The saturation field of the spin-1 Heisenberg chain with biquadratic exchange

Each site n ∈ ℤ has a spin Sₙ of length 1 (ħ = 1), and

H = H₀ − h Sᶻ_total, with H₀ = Σₙ [Sₙ·Sₙ₊₁ − (Sₙ·Sₙ₊₁)²].

Bracket h_sat, the least h at which the polarized state is a ground state.

Bounds and percentage ranges are rounded outwards (lower ends down, upper ends up), sometimes with a tiny safety margin. Excesses come from the printed numbers.

The polarized state has ⟨H₀⟩ = 1 − 1 = 0 per site. A magnon (one spin lowered by a step) of momentum k costs h + T(k), with T(k) = −2 + 2 cos k.

With u = cos k, h + T = h + 2u − 2. This is h at k = 0 and h − 4 at k = π. Over all k, the largest root in h occurs at k = π. Below it a magnon lowers the energy, so h_sat ≥ h₁ = 4, where h + T = 2(u + 1).

N magnons that change H₀ by E prove h_sat ≥ −E/N. A site named twice is lowered twice. On Bloch sums of the magnon pairs S₁S₁, S₁S₂, S₁S₃ and S₁S₄ with momentum 0, H₀ changes by [[−8, 4, 0, 0], [4, −4, 2, 0], [0, 2, −4, 2], [0, 0, 2, −4]], with lowest level at most −10.6644, so h_sat ≥ 5.3322, above h₁. Each row below limits the span from the first magnon to the last, in sites, which cramps the larger N.

N | greatest span | states | momentum | mean span | h_sat ≥ | above h₁?
2 | 48 | 49 | 0 | 0.4 | 5.3333 | yes
3 | 24 | 324 | π | 8.8 | 4.8854 | yes
4 | 12 | 430 | 0 | 7.0 | 5.2895 | yes
5 | 8 | 378 | π | 6.1 | 4.8961 | yes
6 | 6 | 216 | 0 | 5.3 | 4.6645 | yes

The two magnons favour S₁S₁ (66.7%), S₁S₂ (29.6%) and S₁S₃ (3.3%), with the rest spread over other configurations.

From above, H is the sum of the translates of

K = S₁·S₂ − (S₁·S₂)² − h[(1/2) (Sᶻ₁ + Sᶻ₂)],

whose polarized state lies below all its states with 1, 2, 3 and 4 magnons beyond h ≈ 4.000, 6.00000, 1.333 and 0.000, so h_sat ≤ 6.00001. Longer runs of sites, and added terms that cancel between translates, give these upper bounds:

cluster | equal shares | best terms added | excess over 5.3333 | time
S₁S₂ | 6.00001 | 6.00001 | 13% | 0.02 s
S₁S₂S₃ | 6.527 | 5.562 | 4.3% | 0.04 s
S₁…S₄ | 6.431 | 5.415 | 1.5% | 0.06 s
S₁…S₅ | 6.283 | 5.362 | 0.54% | 0.2 s

So 5.3333 ≤ h_sat ≤ 5.362, which exceeds h₁ by 33.3 to 34.1%. The lower bound comes from the row with N = 2 and greatest span 48, and the upper from the row S₁…S₅, by separate certificates that are not printed.

With coupling g on (Sₙ·Sₙ₊₁)², and 2, 3 and 4 magnons kept within spans of only 32, 16 and 10 sites, which can understate or hide their binding:

g | h₁ | reached at | from 2 to 4 magnons | best upper bound on S₁…S₅
−0.25 | 4 | k = π | not needed | 4.0001
−0.5 | 4 | k = π | 4.2207 (N = 2) | 4.2831
−1.5 | 4 | k = π | 6.5401 (N = 2) | 6.5538
−2 | 4 | k = π | 7.7683 (N = 2) | 7.7763
−3 | 4 | k = π | 10.2462 (N = 2) | 10.2498